Bending Li₂H⁶⁺

In shape I: Nuclei 1–3, of charges 3, 3, 1, are fixed in the xy plane with R₁₂ = 1.8, R₂₃ = 2.7 and an angle of 60° at 2, which the x axis bisects. The angle opens to 90° in II, 120° in III, 150° in IV and 170° in V. An electron in ℝ³ has H = −½Δ − Σ Zᵢ/rᵢ in atomic units, Zᵢ being the 3 charges and rᵢ its distances to them. How do I, II, III, IV and V rank by the ground energy E, and by E + U with the nuclear repulsion U?

Bounds are rounded outwards (lower ones down, upper ones up). Differences and the percentage come from the printed bounds.

First, each one's point group, its repulsion, and the upper bound from an atomic orbital exp(−Zᵢrᵢ) on the best site:
I (Cs): U = 9/1.8 + 3/√5.67 + 3/2.7 is in [7.3709, 7.3710]. Site 1 feels the potential 3/1.8 + 1/2.38 ≈ 2.09, and gives E ≤ −6.58.
II (Cs): U = 9/1.8 + 3/2.7 + 3/√10.53 is in [7.0356, 7.0357]. Site 2 feels the potential 3/1.8 + 1/2.7 ≈ 2.04, and gives E ≤ −6.53.
III (Cs): U = 9/1.8 + 3/2.7 + 3/√15.39 is in [6.8758, 6.8759]. Site 2 is as in II.
IV (Cs): U = 9/1.8 + 3/2.7 + 3/4.352903 is in [6.8003, 6.8004]. Site 2 is as in II.
V (Cs): U = 9/1.8 + 3/2.7 + 3/4.483562 is in [6.7802, 6.7803]. Site 2 is as in II.

By Lieb's monotonicity theorem, E can't fall if none of the 3 distances shrinks.
E(I) ≤ E(II): going from one to the other stretches R₁₃ from 2.38 to 3.24.
E(II) ≤ E(III): going from one to the other stretches R₁₃ from 3.24 to 3.92.
E(III) ≤ E(IV): going from one to the other stretches R₁₃ from 3.92 to 4.35.
E(IV) ≤ E(V): going from one to the other stretches R₁₃ from 4.35 to 4.48.

Write E = −k²/2. Relative to −½Δ + k²/2, each k/rᵢ has the eigenvalue 1/n on the nth shell of Sturmians (hydrogen orbitals with exponent k) about its site. Raising these to 1/(N+1) past shell N can only strengthen the attraction, and dropping them only weaken it, so finite matrices enclose E (Birman–Schwinger). The table has these enclosures, and how many of the 10 pairs they order.
N | I | II | III | IV | V | by E | by E+U | time
2 | [−9.43, −4.89] | [−9.43, −4.89] | [−9.43, −4.88] | [−9.43, −4.88] | [−9.43, −4.88] | 0 | 0 | 50 ms
4 | [−7.45, −5.86] | [−7.45, −5.79] | [−7.45, −5.78] | [−7.45, −5.77] | [−7.45, −5.77] | 0 | 0 | 60 ms
6 | [−7.00, −6.38] | [−6.97, −6.27] | [−6.96, −6.22] | [−6.96, −6.21] | [−6.96, −6.20] | 0 | 0 | 0.1 s
8 | [−6.87, −6.55] | [−6.82, −6.47] | [−6.81, −6.44] | [−6.80, −6.43] | [−6.80, −6.42] | 0 | 3 | 0.4 s
12 | [−6.79, −6.66] | [−6.73, −6.60] | [−6.71, −6.57] | [−6.70, −6.56] | [−6.70, −6.55] | 0 | 6 | 4.6 s

N = 12 leaves open II/III, III/IV, III/V, IV/V in E + U. The ground state is invariant under its point group, and the same shells give a floor ρ under the second invariant level. So an invariant Gaussian trial function with variance σ² has Temple's E ≥ ⟨H⟩ − σ²/(ρ − ⟨H⟩).
II: 246 functions (2.4 s) give E ≤ ⟨H⟩ ≤ −6.67790 and σ² ≤ 0.00119; with ρ = −6.43, E(II) ≥ −6.67790 − 0.00119/0.2479 ≥ −6.6828.
III: 246 functions (2.5 s) give E ≤ ⟨H⟩ ≤ −6.65480 and σ² ≤ 0.00118; with ρ = −6.4, E(III) ≥ −6.65480 − 0.00118/0.2548 ≥ −6.6595.
IV: 246 functions (2.3 s) give E ≤ ⟨H⟩ ≤ −6.64448 and σ² ≤ 0.00117; with ρ = −6.39, E(IV) ≥ −6.64448 − 0.00117/0.25448 ≥ −6.6491.
V: 246 functions (2.2 s) give E ≤ ⟨H⟩ ≤ −6.64176 and σ² ≤ 0.00117; with ρ = −6.39, E(V) ≥ −6.64176 − 0.00117/0.25176 ≥ −6.6465.

With the best bounds above, the differences in E are II − I in [0.00, 0.12] (0 by Lieb), III − II in [0.0184, 0.0280], IV − III in [0.0057, 0.0151] and V − IV in [0.0000, 0.0074] (0 by Lieb). So I ≤ II < III < IV ≤ V. The widest enclosure is 963% of the least difference between I and V, 0.0135. The differences in E + U are IV − V in [0.0126, 0.0202], III − IV in [0.0603, 0.0699], II − III in [0.1317, 0.1415] and I − II in [0.22, 0.34]. So V < IV < III < II < I.